A moment bootstrap for the spinless t–V model on the ladder with unequal legs at n = 1/2

Spinless fermions move on an infinite one-dimensional lattice with sites A and B in each cell. Each cell's bonds, with the far end's cell offset in brackets, are of three types:
  α (one leg): A–A(1), with t = 1, V = 1.5
  β (the other leg): B–B(1), with t = 0.8, V = 1.2
  γ (rungs): A–B, with t = 0.25, V = 0.38
Each site has three bonds.

  H = Σ_bonds [−t T_ij + V q_i q_j],

with T_ij = c†_i c_j + h.c. and q_i = n_i − ½. There are n = 1/2 fermions per site, or 1 per cell, and e is the ground-state energy per site. Which families of operators raise the lower bound on e most?

Bounds on e are rounded outwards (lower ones down, upper ones up), and a tiny safety margin can shift even round values. Gaps and percentages come from the rounded bounds.

For any operators O_a, the matrix ⟨O_a† O_b⟩ is positive semidefinite. The expectation values (moments) of a ground state averaged over the symmetries of H, particle–hole included, obey this. So the least energy of all symmetric moments that do, and that have the given density, is a lower bound, which a sum of squares certifies. Sites are named by position, so B1 is site B of cell 1. The equations of motion
  [c(A1), H] = −[c(A0) + c(A2)] − 0.25 c(B1) + 1.5 [q(A0) + q(A2)] c(A1) + 0.38 q(B1) c(A1),
  [c(B1), H] = −0.8 [c(B0) + c(B2)] − 0.25 c(A1) + 1.2 [q(B0) + q(B2)] c(B1) + 0.38 q(A1) c(B1)
suggest which O to try.

Positive density matrices on single bonds, kept throughout, give e ≥ −1.4101. At that optimum the amplitudes g = ⟨c†_i c_j⟩ around site A have Σg² = 3 × 0.500² ≈ 0.750, above Pauli's limit ⟨n⟩(1 − ⟨n⟩) = 0.500 × 0.500 ≈ 0.250. Operators are taken from windows: those of radius 0 to 12, counted in bonds, around the sites A0 A1 A2 A3 A4 A5 A6 A7 hold 8, 18, 22, 26, …, 58 and 62 sites. Taking as O every c_i and c†_i in the largest window gives −0.9645. With windows of radius 0, 1, 2, 3, 5, 8 and 12 this bound is −1.2367, −0.9753, −0.9713, −0.9691, −0.9668, −0.9653 and −0.9645.

Upper bounds come from trial states. Uncorrelated sites, filled at random, have energy 0. A Hartree–Fock state in a doubled cell (densities that differ by up to 0.48 on equivalent sites) gives e ≤ −0.7292. Matrix-product states of bond dimension 16, 40 and 100 give e ≤ −0.7397, −0.7412 and −0.7413. A gap is the distance from a lower bound to −0.7413, relative to the energy 0.7413 gained over the uncorrelated sites.

Each round now tries every remaining family and keeps the best. One-site operators fill the window of radius 7, and the others that of radius 6, which has 54 bonds. Here a pair i, j is a bond; a triple i, j, k is any three connected sites; l is two bonds from i. Adjoints are included. The 6-site ρ is the density matrix of the sites A0 B0 A1 B1 A2 B2. A ground state also has ⟨[H, O]⟩ = 0, which is tried for number-conserving O of low degree whose equation needs no new moments. Trials above a size limit were skipped. Each entry is the rise of the rounded lower bound, in percent of the distance 0.2232 from −0.9645 to the upper bound, and 0 stands for anything under 0.05.
family | new moments at first | round 1 | round 2 | round 3 | round 4 | round 5
{n_i, c†_i c_j} | 261 | 76.6 | 2.5 | 0.4 | kept | kept
c_i c_j | 104 | 0 | 0 | 0 | 0 | 0
q_i c_j | 318 | 84.4 | kept | kept | kept | kept
q_i q_j | 102 | 0 | 0 | 0 | 0 | 0
c_i c_j c_k | 200 | 0 | 1.2 | 0.3 | 0.2 | 0.2
q_i c_l | 495 | 0 | not tried | not tried | not tried | not tried
6-site ρ | 126 | 63.4 | 3.9 | kept | kept | kept
⟨[H, O]⟩ = 0 | 0 | no equations | 0 | 0 | 0.3 | kept
Once q_i c_j is in, the gain from c_i c_j c_k grows from 0% to 1.2%. Most of what {n_i, c†_i c_j} offered in round 1 is also supplied by q_i c_j. Most of what 6-site ρ offered in round 1 is also supplied by q_i c_j.

In the ladder each row adds to those above it. The last columns are some uncertified means at one optimum. Sums and limits use their unrounded values.
added | moments | largest matrix | seconds for this solve alone | lower bound | gap | T_ij on α | q_i q_j on α | T_ij on β | q_i q_j on β | T_ij on γ | Σg² | Pauli's limit
bonds only | 6 | 2 | <0.1 | −1.4101 | 90% | 1.000 | −0.250 | 1.000 | −0.250 | 1.000 | 0.750 | 0.250
c_i | 50 | 62 | <0.1 | −0.9645 | 30% | 0.632 | −0.250 | 0.632 | −0.250 | 0.088 | 0.201 | 0.250
q_i c_j | 368 | 170 | 1 | −0.7762 | 4.7% | 0.591 | −0.164 | 0.591 | −0.164 | 0.055 | 0.175 | 0.250
6-site ρ | 473 | 170 | 1 | −0.7674 | 3.5% | 0.590 | −0.160 | 0.589 | −0.160 | 0.070 | 0.175 | 0.250
{n_i, c†_i c_j} | 715 | 170 | 2 | −0.7666 | 3.4% | 0.594 | −0.155 | 0.592 | −0.156 | 0.087 | 0.178 | 0.250
⟨[H, O]⟩ = 0 | 715 | 170 | 2 | −0.7660 | 3.3% | 0.598 | −0.153 | 0.597 | −0.154 | 0.081 | 0.180 | 0.250
c_i c_j c_k | 886 | 170 | 2 | −0.7655 | 3.3% | 0.599 | −0.152 | 0.598 | −0.153 | 0.079 | 0.181 | 0.250
all the others at once | 2048 | 310 | 17 | −0.7585 | 2.3% | 0.590 | −0.151 | 0.589 | −0.152 | 0.090 | 0.176 | 0.250

From the bound −0.7655 after round 5, leaving out c_i costs 0.0109; q_i c_j costs 0.0102; 6-site ρ costs 0.0043; {n_i, c†_i c_j} costs 0.0011; ⟨[H, O]⟩ = 0 costs 0.0007; c_i c_j c_k costs 0.0005.

The gap 0.0172 of the best bound splits among the terms of H by the difference of their uncertified means:
term | coefficient per site | mean in the bound | in the best trial state | part of the gap
T_ij on α bonds | −0.5 | 0.5897 | 0.5963 | −0.0033
q_i q_j on α bonds | 0.75 | −0.1513 | −0.1403 | 0.0083
T_ij on β bonds | −0.4 | 0.5887 | 0.5937 | −0.0020
q_i q_j on β bonds | 0.6 | −0.1520 | −0.1413 | 0.0064
T_ij on γ bonds | −0.125 | 0.0900 | 0.0635 | 0.0033
q_i q_j on γ bonds | 0.19 | −0.0643 | −0.0411 | 0.0044
These approximate parts add up to 0.0171.

Result: −0.7585 ≤ e ≤ −0.7413, a gap of 2.3%. The best mean-field energy found, −0.7292, is too high by 0.0121 to 0.0293.